Sturmian bounds for H₆⁵⁺ as a piece of the triangular lattice

Nuclei 1–6, each of charge 1, are fixed in the xy plane at (0,1), (1,0), (2,1), (3,2), (5,2) and (7,2), with x in units of 0.5 and y in units of 0.5√3. An electron in ℝ³, at distances r₁, …, r₆ from them, has H = −½Δ − 1/r₁ − … − 1/r₆ in atomic units. We enclose its ground energy E.

Bounds are rounded outwards (lower ones down, upper ones up), and the ratios Mv/v up for E's lower bound and down for its upper one. Gaps and percentages of −E come from the printed bounds.

The point group is Cs, and no two sites are equivalent. The table gives the distances Rᵢⱼ, the potential of the other charges Zⱼ, and ⟨H⟩ (rounded up) in each nucleus's own 1s orbital. Distances, overlaps and matrices are shown rounded, but used unrounded.
site | to 1 | to 2 | to 3 | to 4 | to 5 | to 6 | Σ Zⱼ/Rᵢⱼ | 1s energy
1 | 0 | 1 | 1 | 1.73 | 2.65 | 3.61 | 3.23 | −3.13
2 | 1 | 0 | 1 | 2 | 2.65 | 3.46 | 3.17 | −3.08
3 | 1 | 1 | 0 | 1 | 1.73 | 2.65 | 3.96 | −3.58
4 | 1.73 | 2 | 1 | 0 | 1 | 2 | 3.58 | −3.43
5 | 2.65 | 2.65 | 1.73 | 1 | 0 | 1 | 3.33 | −3.22
6 | 3.61 | 3.46 | 2.65 | 2 | 1 | 0 | 2.44 | −2.63
Site 3 gives E ≤ −3.58, and merging all 6 units of charge gives E ≥ −18.

In the inner product of −½Δ + k²/2, k/rᵢ = Σₙ Pᵢₙ/n, where Pᵢₙ projects on the n² Sturmians of shell n about site i (hydrogen orbitals, all with exponent k). So H ≥ −k²/2 exactly when K = Σ ZᵢPᵢₙ/n is at most k (Birman–Schwinger). Past shell N, replacing 1/n by 1/(N+1) raises K and gives a lower bound on E, while replacing it by 0 gives an upper bound. As Σₙ Pᵢₙ = 1, either leaves a finite matrix.

For N = 1, K ≤ 3 + ½Σ ZᵢPᵢ₁, and that sum's nonzero eigenvalues are those of Mᵢⱼ = S(Rᵢⱼ)Zⱼ, with the overlap S(R) = (1+kR)e^(−kR). For a positive v, the top one lies between the least and greatest (Mv)ᵢ/vᵢ (Collatz–Wielandt). At k = 3.7, S(1) = 0.116, S(1.73) = 0.012, S(2) = 0.0051, S(2.65) = 0.00060 and the rest are under 0.0005. Here are M and a v:
M | 1 | 2 | 3 | 4 | 5 | 6 | v | Mv/v
1 | 1 | 0.116 | 0.116 | 0.012 | 0.001 | <0.001 | 1 | 1.246
2 | 0.116 | 1 | 0.116 | 0.005 | 0.001 | <0.001 | 1 | 1.239
3 | 0.116 | 0.116 | 1 | 0.116 | 0.012 | 0.001 | 1 | 1.362
4 | 0.012 | 0.005 | 0.116 | 1 | 0.116 | 0.005 | 1 | 1.255
5 | 0.001 | 0.001 | 0.012 | 0.116 | 1 | 0.116 | 1 | 1.246
6 | <0.001 | <0.001 | 0.001 | 0.005 | 0.116 | 1 | 1 | 1.123
So K ≤ 3 + 1.362/2 ≤ 3.7, and E ≥ −6.845.
For the upper bound, K ≥ Σ ZᵢPᵢ₁. At k = 2, S(1) = 0.406, S(1.73) = 0.140, S(2) = 0.092, S(2.65) = 0.032, S(3.46) = 0.0078 and S(3.61) = 0.0061. Here are M and a v:
M | 1 | 2 | 3 | 4 | 5 | 6 | v | Mv/v
1 | 1 | 0.406 | 0.406 | 0.140 | 0.032 | 0.006 | 8 | 2.079
2 | 0.406 | 1 | 0.406 | 0.092 | 0.032 | 0.008 | 8 | 2.031
3 | 0.406 | 0.406 | 1 | 0.406 | 0.140 | 0.032 | 10 | 2.067
4 | 0.140 | 0.092 | 0.406 | 1 | 0.406 | 0.092 | 8 | 2.077
5 | 0.032 | 0.032 | 0.140 | 0.406 | 1 | 0.406 | 6 | 2.061
6 | 0.006 | 0.008 | 0.032 | 0.092 | 0.406 | 1 | 3 | 2.198
So K reaches 2.031 ≥ 2, and E ≤ −2.

More shells, with k tuned, give these bounds in interval arithmetic. Only functions invariant under Cs are needed, as the ground state is positive.
N | functions | tail 6/(N+1) | lower | upper | gap/(−E) | time
1 | 6 | 3 | −6.63 | −2.07 | 109% | 70 ms
2 | 24 | 2 | −4.82 | −3.02 | 43% | 50 ms
3 | 60 | 3/2 | −4.41 | −3.62 | 19% | 60 ms
4 | 120 | 6/5 | −4.27 | −3.92 | 8.4% | 70 ms
6 | 336 | 6/7 | −4.211 | −4.137 | 1.8% | 0.2 s
8 | 720 | 2/3 | −4.200 | −4.176 | 0.57% | 0.9 s
11 | 1716 | 1/2 | −4.1957 | −4.1880 | 0.18% | 6.4 s
From N = 6 to 11 the gap falls like N^−3.7. The upper bound passes site 3's −3.58 by N = 3. An uncertified Ritz calculation in 294 Gaussians gives −4.1930.

A cut only misprices the weight beyond it. Here, uncertified, are the N = 11 trial state's weights ⟨Pᵢₙ⟩ in percent, the Gaussians' ⟨1/rᵢ⟩ = −∂E/∂Zᵢ, and the same derivative of the N = 2 lower bound.
site | n=1 | 2 | 3 | 4 | 5 | 6 | 7 | n>7 | ⟨1/rᵢ⟩ | at N=2
1 | 19.4 | 35.1 | 27.5 | 10.7 | 4.0 | 1.4 | 0.6 | 1.3 | 0.944 | 1.39
2 | 16.8 | 32.8 | 28.8 | 12.5 | 5.0 | 1.8 | 0.8 | 1.5 | 0.895 | 1.34
3 | 52.8 | 33.2 | 10.6 | 1.8 | 0.8 | 0.3 | 0.1 | 0.4 | 1.39 | 1.69
4 | 29.7 | 34.9 | 23.0 | 8.8 | 1.8 | 0.8 | 0.3 | 0.7 | 1.08 | 1.16
5 | 9.9 | 19.2 | 27.7 | 22.9 | 11.6 | 4.2 | 1.9 | 2.6 | 0.713 | 0.909
6 | 0.9 | 4.4 | 12.5 | 21.8 | 24.7 | 17.4 | 8.1 | 10.2 | 0.427 | 0.802
So ⟨−½Δ⟩ ≈ −4.193 + 0.944 + 0.895 + 1.39 + 1.08 + 0.713 + 0.427 ≈ 1.3. Cutting only some sites from 8 shells to 2 drops the lower bound from −4.200 to −4.457 for {6} (6.1% of −E), −4.321 for {5} (2.9%), −4.260 for {2} (1.4%), −4.251 for {1} (1.2%), −4.232 for {4} (0.76%) and −4.211 for {3} (0.26%).

Changing the charge of {4}, at N = 8:
charge | E
0.25 | [−3.516, −3.486]
0.5 | [−3.721, −3.694]
0.75 | [−3.947, −3.921]
1 | [−4.200, −4.176]
1.25 | [−4.492, −4.466]
1.5 | [−4.832, −4.801]
E is concave in it, with slope −⟨1/r₄⟩. So the chords from 1 to 0.75 and 1.25 prove 0.91 ≤ ⟨1/r₄⟩ ≤ 1.27.